The mixture A₂₀B₃ in a one-dimensional trap, with contact forces

20 bosons A of mass 4 and three bosons B of mass 1 move in ℝ, each with p²/2m + ½mx² (ħ = ω = 1). A pair at distance r has V = 0.1δ(r) for AA, V = −0.3δ(r) for AB and V = 0.2δ(r) for BB. E is the ground-state energy.

Bounds, including those on the pairs' levels, are rounded outwards (lower ones down, upper ones up). The gap and percentages come from the printed numbers.

The total mass is 80 + 3 = 83. Post's identity makes H − 1/2 a sum of pair terms ½wp² + ½kr² + V, with k = mm′/83 and w = (m + m′)²/(83mm′). For gδ(r) the lowest level is η√(wk), where 2Γ(¾ − η/2)/Γ(¼ − η/2) = −γ and γ = g/(w³k)^¼.
pair | number | k | w | √(wk) | γ | η | level ≥
AA | 190 | 16/83 | 4/83 | 0.09639 | 1.467 | 0.9977 | 0.0961
AB | 60 | 4/83 | 25/332 | 0.06024 | −4.45425 | −9.9076 | −0.5969
BB | 3 | 1/83 | 4/83 | 0.02410 | 5.869 | 1.3231 | 0.0318
So E ≥ 0.5 + 190 × 0.0961 − 60 × 0.5969 + 3 × 0.0318 = −16.9596.

The internal kinetic energy of A₂₀ and B₃ can be reshared, since any normalized mix of pᵢ − P/N, pⱼ − P′/N′ and two species' relative momentum is conjugate to r, with P and P′ their total momenta. A share s from N bosons of total mass M gives like pairs w = 4s/M, and n unlike pairs √w = Σ√(s(N − 1)²/Mn) + √((M + M′)²/83MM′n). A gives 0.401 (was 80/83) to AA and 0.599 (was 3/83) to AB; B gives 0.997 (was 80/83) to AB and 0.003 (was 3/83) to BB (60 ms to optimize).
pair | w, rounded down | √(wk) | γ | η | level ≥
AA | 0.401 × 1/20 ≥ 0.020050 | 0.06217 | 2.832 | 1.1748 | 0.0730
AB | [√(0.599 × 361/4800) + √(0.997 × 1/45) + √(83/14400)]² ≥ 0.19098 | 0.09594 | −2.2163 | −2.4080 | −0.2311
BB | 0.003 × 4/3 ≥ 0.0040000 | 0.006942 | 37.95 | 1.4706 | 0.0102
Now E ≥ 0.5 + 190 × 0.0730 − 60 × 0.2311 + 3 × 0.0102 = 0.5346.

From above take exp(−½Σar²), with a = 0.12 for AA, 0.2 for AB and −0.05 for BB. A pair has ⟨r²⟩ = (1/2)R and ⟨δ⟩ = 1/√(πR), where R is its resistance in a network of conductances a. Modes within A have stiffness 20 × 0.12 + 3 × 0.2 = 3 and within B have stiffness 20 × 0.2 − 3 × 0.05 = 3.85. Energies are rounded up.
pair | R | (1/4)a(1/m + 1/m′) | (1/4)kR | ⟨V⟩ | all such pairs
AA | 2/3 ≈ 0.6667 | 0.0150 | 0.0322 | 0.0691 | 22.0970
AB | (19/20)/3 + (2/3)/3.85 + 1/12.00 ≈ 0.5732 | 0.0625 | 0.0070 | −0.2235 | −9.2400
BB | 2/3.85 ≈ 0.5195 | −0.0250 | 0.0016 | 0.1566 | 0.3996
With the centre of mass, E ≤ 13.7566.

So 0.5346 ≤ E ≤ 13.7566. The gap 13.2220 is 49% of the trial state's Σ|⟨V⟩| = 27.0, and resharing closed 57% of Post's. Gaussians of the unrounded widths overshoot the reshared levels by totals of 6.8055 for AA, 5.8741 for AB and 0.4498 for BB, leaving 0.0926 for the trial state's extra kinetic energy and rounding. Whether E is above the free 11.5 stays open.

Changing only AB gives:
V for AB | A's share to AB | Post | reshared | upper
0.3δ(r) | 0.086 | 23.456 | 23.533 | 31.053
−0.15δ(r) | 0.308 | 10.058 | 12.853 | 19.857
−0.6δ(r) | 0.868 | −124.564 | −37.112 | −2.233